Order of two Bloch levels at Γ in a base-centred monoclinic lattice with space group C2

A particle in the infinite continuum has H = −∇² + V, with

V = 0.5 C₁ − 0.5 C₂ + 0.6 C₃
C₁ = cos x cos y
C₂ = cos x sin y
C₃ = cos(x − z) sin y

The coordinates are the phases bᵢ·r of the conventional cell's reciprocal basis, so ∇² = ∂x² + 0.5∂x∂z + 1.25∂y² + 1.5∂z², with energies in units of ħ²b₁²/2m. Reciprocal vectors G = (h, j, l) have integer entries with h + j even, and |G|² = h² + 0.5hl + 1.25j² + 1.5l².

At Bloch vector k = (0, 0, 0), sector A is odd under (x, y, z) → (−x, y, −z). Sector B is even under (−x, y, −z). Bound their lowest levels, E_A and E_B, and Δ = E_B − E_A.

Bounds are rounded outwards (lower ones down, upper ones up). Percentages and bounds on Δ come from the printed numbers.

Term by term V ≥ −(0.5×1 + 0.5×1 + 0.6×1) = −1.6, and subdividing the cell proves V ≥ v = −1.21.

Sector A has symmetrized waves of kinetic energy 1.5, 2.25, 2.25, …, of which 13 are needed.

function | kinetic energy t | mean square
f₁ = sin z | 1.5 | 1/2
f₂ = sin x sin y | 2.25 | 1/4
f₃ = sin(x − z) sin y | 3.25 | 1/4
f₄ = sin(x − z) cos y | 3.25 | 1/4
f₅ = sin 2x | 4 | 1/2
f₆ = sin(x + z) sin y | 4.25 | 1/4
f₇ = sin(x + z) cos y | 4.25 | 1/4
f₈ = sin(2x − z) | 4.5 | 1/2
f₉ = cos 2y sin z | 6.5 | 1/4
f₁₀ = sin(x − 2z) sin y | 7.25 | 1/4
f₁₁ = sin 2x sin 2y | 9 | 1/4
f₁₂ = sin 2x cos 2y | 9 | 1/4
f₁₃ = sin(2x − z) cos 2y | 9.5 | 1/4

C₁f₁ = −(1/2) f₄ + (1/2) f₇
C₂f₁ = −(1/2) f₃ + (1/2) f₆
C₃f₁ = (1/2) f₂ − (1/2) f₁₀
Vf₁ = 0.3 f₂ + 0.25 f₃ − 0.25 f₄ − 0.25 f₆ + 0.25 f₇ − 0.3 f₁₀
C₁f₂ = (1/4) f₁₁
C₂f₂ = (1/4) f₅ − (1/4) f₁₂
C₃f₂ = (1/4) f₁ + (1/4) f₈ − (1/4) f₉ − (1/4) f₁₃
Vf₂ = 0.15 f₁ − 0.125 f₅ + 0.15 f₈ − 0.15 f₉ + 0.125 f₁₁ + 0.125 f₁₂ − 0.15 f₁₃

So f₁ has energy θ = 1.5, and squared couplings (after normalization) w₂ = 0.3²/2 = 0.045, w₃ = 0.25²/2 = 0.03125, w₄ = 0.25²/2 = 0.03125, w₆ = 0.25²/2 = 0.03125, w₇ = 0.25²/2 = 0.03125 and w₁₀ = 0.3²/2 = 0.045. Orthogonal to f₁ and f₂, H ≥ t + v ≥ 2.25 − 1.21 = 1.04. So E = 1.039 is a lower bound if the Schur complement of H − E on f₁ and f₂ is nonnegative. Each other function lowers that by at most the product of its couplings over t + v − E, which leaves 1/2 × [[a, b], [b, c]], with
a = 0.461 − 0.0625/1.001 − 0.0625/2.001 − 0.045/5.001 ≥ 0.3583
c = 0.6055 − 0.015625/1.751 − 0.0225/2.251 − 0.01125/4.251 − 0.015625/6.751 − 0.01125/7.251 ≥ 0.58
b = 0.15
As a > 0 and ac ≥ b², E_A ≥ 1.039. From above, f₁ + u f₂ has energy (1.5 + 0.3 u + 1.125 u²)/(1 + 0.5 u²), and u = −0.37 gives E_A ≤ 1.445.

Sector B starts at t = 0, 1.5, 2.25, …, of which eleven are needed.

function | t | mean square
g₁ = 1 | 0 | 1
g₂ = cos x cos y | 2.25 | 1/4
g₃ = cos x sin y | 2.25 | 1/4
g₄ = cos(x − z) sin y | 3.25 | 1/4
g₅ = cos 2x | 4 | 1/2
g₆ = cos 2y | 5 | 1/2
g₇ = sin 2y | 5 | 1/2
g₈ = sin 2y cos z | 6.5 | 1/4
g₉ = cos 2x cos 2y | 9 | 1/4
g₁₀ = cos 2x sin 2y | 9 | 1/4
g₁₁ = cos(2x − z) sin 2y | 9.5 | 1/4

C₁g₁ = g₂
C₂g₁ = g₃
C₃g₁ = g₄
Vg₁ = 0.5 g₂ − 0.5 g₃ + 0.6 g₄
C₁g₂ = (1/4) g₁ + (1/4) g₅ + (1/4) g₆ + (1/4) g₉
C₂g₂ = (1/4) g₇ + (1/4) g₁₀
C₃g₂ = (1/4) g₈ + (1/4) g₁₁
Vg₂ = 0.125 g₁ + 0.125 g₅ + 0.125 g₆ − 0.125 g₇ + 0.15 g₈ + 0.125 g₉ − 0.125 g₁₀ + 0.15 g₁₁

Here θ = 0, and w₂ = 0.5²/4 = 0.0625, w₃ = 0.5²/4 = 0.0625 and w₄ = 0.6²/4 = 0.09. Keeping g₁ and g₂, with E = −0.123 below 1.5 − 1.21:
a = 0.123 − 0.0625/1.163 − 0.09/2.163 ≥ 0.0276
c = 0.59325 − 0.0078125/2.913 − 0.015625/3.913 − 0.005625/5.413 − 0.0078125/7.913 − 0.005625/8.413 ≥ 0.5838
b = 0.125
As a > 0 and ac ≥ b², E_B ≥ −0.123. From above, g₁ + u g₂ has energy (0.25 u + 0.5625 u²)/(1 + 0.25 u²), and u = −0.22 gives E_B ≤ −0.027.

So far −1.568 ≤ Δ ≤ −1.066, which already puts B lower. Now let P project on a sector's n functions of least kinetic energy, listed above or not. Ritz's upper bound ignores the rest. Schur's lower bound keeps the couplings to them, but lowers V to −1.21 among them. Aronszajn's lowers W = V + 1.21 ≥ 0 to WP(PWP)⁻¹PW, and also bounds the second level, which Temple's inequality needs.

sector | n | Ritz (upper) | Schur | Aronszajn | Temple | (upper − best lower)/splitting | time
A | 1 | 1.50 | 0.94 | 0.98 | no bound | 35% | 4 ms
A | 3 | 1.45 | 1.31 | 1.32 | 1.16 | 8.9% | 4 ms
A | 8 | 1.391 | 1.380 | 1.380 | 1.328 | 0.75% | 5 ms
A | 18 | 1.38241 | 1.38199 | 1.38199 | 1.37849 | 0.029% | 6 ms
A | 41 | 1.3820543 | 1.3820460 | 1.3820460 | 1.3819216 | 0.00057% | 8 ms
B | 1 | 0.00 | −0.15 | −0.14 | −0.75 | 9.6% | 4 ms
B | 4 | −0.054 | −0.099 | −0.096 | −0.123 | 2.9% | 3 ms
B | 9 | −0.0819 | −0.0836 | −0.0835 | −0.0873 | 0.11% | 5 ms
B | 21 | −0.08303 | −0.08324 | −0.08324 | −0.08425 | 0.014% | 5 ms
B | 49 | −0.08321562 | −0.08321586 | −0.08321586 | −0.08321849 | 1.6×10⁻⁵% | 10 ms

Hence −1.46527016 ≤ Δ ≤ −1.46526162, and B is lower. Among all the levels at this k (uncertified), E_A is band 2 and E_B is band 1.

First-order perturbation theory gives Δ = −1.5. Second order gives 1.5 − 0.045/0.75 − 0.0625/1.75 − 0.0625/2.75 − 0.045/5.75 ≈ 1.373732 for A, which is provably too low, by about 0.57% of |Δ|. For B it gives 0 − 0.125/2.25 − 0.09/3.25 ≈ −0.083248, which is provably too low, by about 0.0022% of |Δ|.

Against E_B ≈ −0.083216, at n = 9 the Ritz value, −0.081958, is 0.001258 too high and the Schur bound, −0.083555, is 0.000339 too low. The omitted part of the state has mean kinetic energy 5.7 and mean potential −0.1 (uncertified), where the bound assumes −1.21. Giving every omitted function the least of their kinetic energies, 4.5, makes the Schur bound −0.084316, which multiplies its error by 3.2. Using the floor −1.6 instead makes the Schur bound −0.083715, which multiplies its error by 1.5.